A moment bootstrap for the Hubbard model on the two-leg ladder at n = 3/4

Spin-½ electrons move on an infinite one-dimensional lattice with sites A and B in each cell. Each cell's bonds, with the far end's cell offset in brackets, are of two types:
  α (legs): A–A(1), B–B(1)
  β (rungs): A–B
Each site has three bonds.

  H = −Σ_bonds t T_ij + Σ_sites U d_i,

with T_ij = Σ_σ (c†_iσ c_jσ + h.c.), n_i = n_i↑ + n_i↓ and d_i = n_i↑ n_i↓. Here t = 1 and U = 6. There are n = 3/4 electrons per site, or 3/2 per cell, and e is the ground-state energy per site. Which families of operators raise the lower bound on e most?

Bounds on e are rounded outwards (lower ones down, upper ones up). Gaps and percentages come from the rounded bounds.

For any operators O_a, the matrix ⟨O_a† O_b⟩ is positive semidefinite. The expectation values (moments) of a ground state averaged over the symmetries of H obey this. So the least energy of all symmetric moments that do, and that have the given density, is a lower bound, which a sum of squares certifies. Sites are named by position, so B1 is site B of cell 1. The equation of motion
  [c↑(A1), H] = −[c↑(A0) + c↑(B1) + c↑(A2)] + 6 n↓(A1) c↑(A1)
suggests which O to try.

Positive density matrices on single bonds, kept throughout, give e ≥ −1.6771. At that optimum the amplitudes g = ⟨c†_i↑ c_j↑⟩ around a site have Σg² = 3 × 0.349² ≈ 0.365, above Pauli's limit ⟨n↑⟩(1 − ⟨n↑⟩) = 0.375 × 0.625 ≈ 0.234. Operators are taken from windows: those of radius 0 to 3, counted in bonds, around the site A0 hold 1, 4, 8 and 12 sites. Taking as O every c_i and c†_i in the largest window gives −1.3064. That optimum has Σg² = 3 × 0.229² ≈ 0.157. The site is empty, spin up, spin down or doubly occupied with probabilities 0.2613, 0.3637, 0.3637 and 0.0113, for which Cauchy–Schwarz allows 0.3637(√0.2613 + √0.0113)² ≈ 0.139, so no state has these moments. Adding b_iσ = (2n_i,−σ − 1)c_iσ gives −1.0543. With windows of radius 0, 1, 2 and 3 this bound is −1.6771, −1.2073, −1.0786 and −1.0543.

Upper bounds come from trial states. Uncorrelated sites, filled at random so as to minimize just the on-site terms, have energy 0. A Hartree–Fock state in a quadrupled cell (local spins up to 0.32, hardly any net spin) gives e ≤ −0.6782. Matrix-product states of bond dimension 16, 40 and 100 give e ≤ −0.8258, −0.8509 and −0.8609. A gap is the distance from a lower bound to −0.8609, relative to the energy 0.8609 gained over the uncorrelated sites.

Each round now tries every remaining family and keeps the best. One-site operators fill the window of radius 3, and the others that of radius 2, which has 9 bonds. Here a pair i, j is a bond; l is two bonds from i; ñ_i = n_i − 1; S is the spin. Adjoints and all spin components are included. The 4-site ρ is the density matrix of the sites A0 B0 A1 B1. A ground state also has ⟨[H, O]⟩ = 0, which is tried for number-conserving O of low degree whose equation needs no new moments. Each entry is the rise of the rounded lower bound, in percent of the distance 0.1934 from −1.0543 to the upper bound, and 0 stands for anything under 0.05.
family | new moments at first | round 1 | round 2 | round 3 | round 4 | round 5 | round 6
{n_i, n_i², S_i, c†_i c_j} | 116 | 0.4 | 0 | 0 | 0.1 | 0.2 | 0
{c_i c_i, c_i c_j} | 44 | 0 | 0 | 0 | 0 | 0 | 0
ñ_i c_j | 81 | 8.9 | 3.7 | 3.2 | 2.3 | kept | kept
S_i c_j | 106 | 37.5 | kept | kept | kept | kept | kept
c†_i c_j c_j | 81 | 3.9 | 1.5 | 1.4 | 0.5 | 0.6 | 0.7
S_i S_j | 28 | 0.1 | 0 | 0 | 0 | 0 | 0
ñ_i ñ_j | 12 | 0 | 0 | 0 | 0 | 0 | 0
S_i b_j | 106 | 8.6 | 7.3 | 5.8 | kept | kept | kept
c†_i c_l | 60 | 0 | 0 | 0 | 0 | 0 | 0
ñ_i c_l | 106 | 3.7 | 1.9 | 0.9 | 0.9 | 1.3 | kept
S_i c_l | 139 | 22.0 | 9.5 | kept | kept | kept | kept
4-site ρ | 275 | 17.8 | 2.0 | 0.8 | 1.6 | 0.8 | 0.5
⟨[H, O]⟩ = 0 | 0 | no equations | no equations | no equations | no equations | no equations | no equations
Most of what 4-site ρ offered in round 1 is also supplied by S_i c_j.

In the ladder each row adds to those above it. The last columns are some uncertified means at one optimum. Sums and limits use their unrounded values.
added | moments | largest matrix | seconds for this solve alone | lower bound | gap | d_i | T_ij on α | T_ij on β | S_i·S_j on α | S_i·S_j on β | Σg² | its Cauchy–Schwarz limit
bonds only | 18 | 4 | <0.1 | −1.6771 | 95% | 0.069 | 1.394 | 1.394 | −0.271 | −0.271 | 0.365 | 0.210
c_i | 28 | 12 | <0.1 | −1.3064 | 52% | 0.011 | 0.916 | 0.916 | −0.358 | −0.358 | 0.157 | 0.139
b_i | 48 | 24 | <0.1 | −1.0543 | 22% | 0.022 | 0.823 | 0.731 | −0.322 | −0.346 | 0.118 | 0.159
S_i c_j | 154 | 42 | 0.1 | −0.9818 | 14% | 0.031 | 0.820 | 0.696 | −0.149 | −0.140 | 0.114 | 0.172
S_i c_l | 358 | 62 | 0.3 | −0.9634 | 12% | 0.032 | 0.836 | 0.639 | −0.150 | −0.101 | 0.113 | 0.173
S_i b_j | 618 | 80 | 0.7 | −0.9521 | 11% | 0.035 | 0.838 | 0.646 | −0.149 | −0.102 | 0.114 | 0.177
ñ_i c_j | 821 | 98 | 1 | −0.9477 | 10% | 0.035 | 0.838 | 0.644 | −0.150 | −0.101 | 0.114 | 0.177
ñ_i c_l | 1072 | 118 | 2 | −0.9452 | 9.8% | 0.035 | 0.838 | 0.637 | −0.149 | −0.097 | 0.113 | 0.177
c†_i c_j c_j | 1355 | 136 | 2 | −0.9439 | 9.6% | 0.035 | 0.835 | 0.639 | −0.148 | −0.098 | 0.113 | 0.177
all the others at once | 1826 | 136 | 4 | −0.9401 | 9.2% | 0.036 | 0.841 | 0.631 | −0.150 | −0.094 | 0.113 | 0.178
A spin with three neighbours has Σ_j S_i·S_j ≥ −1.25. In the row 'b_i', a site holds a spin with probability 0.705, which allows −0.881, yet the sum is −0.990. The later rows respect this to 0.01.

From the bound −0.9439 after round 6, leaving out c_i costs 0.1041; b_i costs 0.0964; S_i c_j costs 0.0328; S_i c_l costs 0.0138; S_i b_j costs 0.0073; ñ_i c_j costs 0.0053; ñ_i c_l costs 0.0026; c†_i c_j c_j costs 0.0013.

The gap 0.0792 of the best bound splits among the terms of H by the difference of their uncertified means:
term | coefficient per site | mean in the bound | in the best trial state | part of the gap
d_i | 6 | 0.03615 | 0.03862 | 0.015
T_ij on α bonds | −1 | 0.84132 | 0.78818 | 0.053
T_ij on β bonds | −0.5 | 0.63124 | 0.60903 | 0.011

Result: −0.9401 ≤ e ≤ −0.8609, a gap of 9.2%. The best mean-field energy found, −0.6782, is too high by 0.1827 to 0.2619.